The ground-state spin of V₁₄ as a heptagonal prism

All 14 sites are V⁴⁺ (s = 1/2). H = Σ J Sᵢ·Sⱼ over 21 bonds (model values, cm⁻¹):
J = 200 on 1–8, 2–9, 3–10, 4–11, 5–12, 6–13, 7–14
J = 40 on 1–2, 1–7, 2–3, 3–4, 4–5, 5–6, 6–7, 8–9, 8–14, 9–10, 10–11, 11–12, 12–13, 13–14
Without diagonalizing, which total spin from 0 to 7 has the least energy E(S)? M is the total Sᶻ.

Bounds are rounded outwards (lower ones down, upper ones up). Differences and the percentage come from the printed bounds.

Lieb–Mattis fails on the loop 1–2–3–4–5–6–7–1, with its 7 antiferromagnetic bonds. A best collinear state turns 2, 4, 6, 7, 8, 10, 12 down and frustrates 6–7, 13–14, for an energy −490 + 2×20 = −450 and |M| = 0.

S(A) sums the spins on the sites A, and a ⊗ b → c gives the sizes of two spins and of their sum. In a coupled state Sᵢ acts as gᵢS(A) (projection theorem), with g = 1 at first. Joining A to B adds the energy K times the product S(A)·S(B), where K = Σ J gᵢgⱼ over the bonds between them:
  S₆ with S₁₃, 1/2 ⊗ 1/2 → 0: product (0 − 0.75 − 0.75)/2 = −0.75, K = 200, energy −150.
  S₇ with S₁₄, 1/2 ⊗ 1/2 → 0: product (0 − 0.75 − 0.75)/2 = −0.75, K = 200, energy −150.
  S₁ with S₈, 1/2 ⊗ 1/2 → 0: product (0 − 0.75 − 0.75)/2 = −0.75, K = 200, energy −150.
  S₄ with S₁₁, 1/2 ⊗ 1/2 → 0: product (0 − 0.75 − 0.75)/2 = −0.75, K = 200, energy −150.
  S₂ with S₉, 1/2 ⊗ 1/2 → 0: product (0 − 0.75 − 0.75)/2 = −0.75, K = 200, energy −150.
  S₃ with S₁₀, 1/2 ⊗ 1/2 → 0: product (0 − 0.75 − 0.75)/2 = −0.75, K = 200, energy −150.
  S₅ with S₁₂, 1/2 ⊗ 1/2 → 0: product (0 − 0.75 − 0.75)/2 = −0.75, K = 200, energy −150.
So min E ≤ −7×150 = −1050, with S = 0. A matrix-product state certifies E(0) ≤ −1072.9. Any sector with a lower bound above that is out.

Split H − 200M into solvable pieces and their symmetry images, whose minima add up to a lower bound. M′ is a piece's own M:
  120 S₁·S₈ − 120M′ is least at 1/2 ⊗ 1/2 → 0: 120×(−0.75) − 120×0 = −90; likewise S₂·S₉, S₃·S₁₀, S₄·S₁₁, S₅·S₁₂, S₆·S₁₃ and S₇·S₁₄
  40 S(1,9)·S(2,8) − 40M′ is least at 1 ⊗ 1 → 0: 40×(−2) − 40×0 = −80 [7 images]
Bonds in several pieces get their full J: 120 + 2×40 = 200 on 1–8 (and bonds equivalent by symmetry). The pieces' fields total 120 + 2×40 = 200 on every site. The sum is −7×90 − 7×80 = −1190, so at M = S, E(S) ≥ −1190 + 200S. That reaches −1072.9 at S ≈ 0.59, and excludes S ≥ 1.

A moment bound minimizes ⟨H⟩ requiring only ⟨O†O⟩ ≥ 0 for spin polynomials O of a given degree (at degree 3, scalars and vectors on connected sites), and that S² acts as S(S+1) in the moments used. Optimality adds two facts about a sector's lowest state: ⟨[H, Sᵢ·Sⱼ×Sₖ]⟩ = 0, and ⟨[O, [H, O]]⟩ ≥ 0 for O = Σ c Sᵢ·Sⱼ. Certified bounds on E(S) (costs are for S = 0):
S | multiplets | degree 1 (7 moments, <0.1 s) ≥ | degree 2 (145, 0.2 s) ≥ | + optimality (145, 0.3 s) ≥ | + degree 3 (439, 0.8 s) ≥ | trial ≤
0 | 429 | −1428.5 | −1073.0 | −1073.0 | −1073.0 | −1072.9
1 | 1001 | −1389.0 | −927.1 | −916.7 | −907.7 | −903.5
The spins not listed are already excluded.

E(0) is enclosed to 0.1 cm⁻¹ (0.0093% of 1072.9). So the ground state has S = 0, as the collinear state suggests. The lowest level of another spin lies between −907.7 + 1072.9 = 165.2 and −903.5 + 1073 = 169.5 cm⁻¹ higher.

Uncertified, symmetrized ⟨Sᵢ·Sⱼ⟩ at S = 0 in the last relaxation (trial state in brackets), for one bond of each symmetry class: −0.09 (−0.09) on 1–2, −0.73 (−0.73) on 1–8.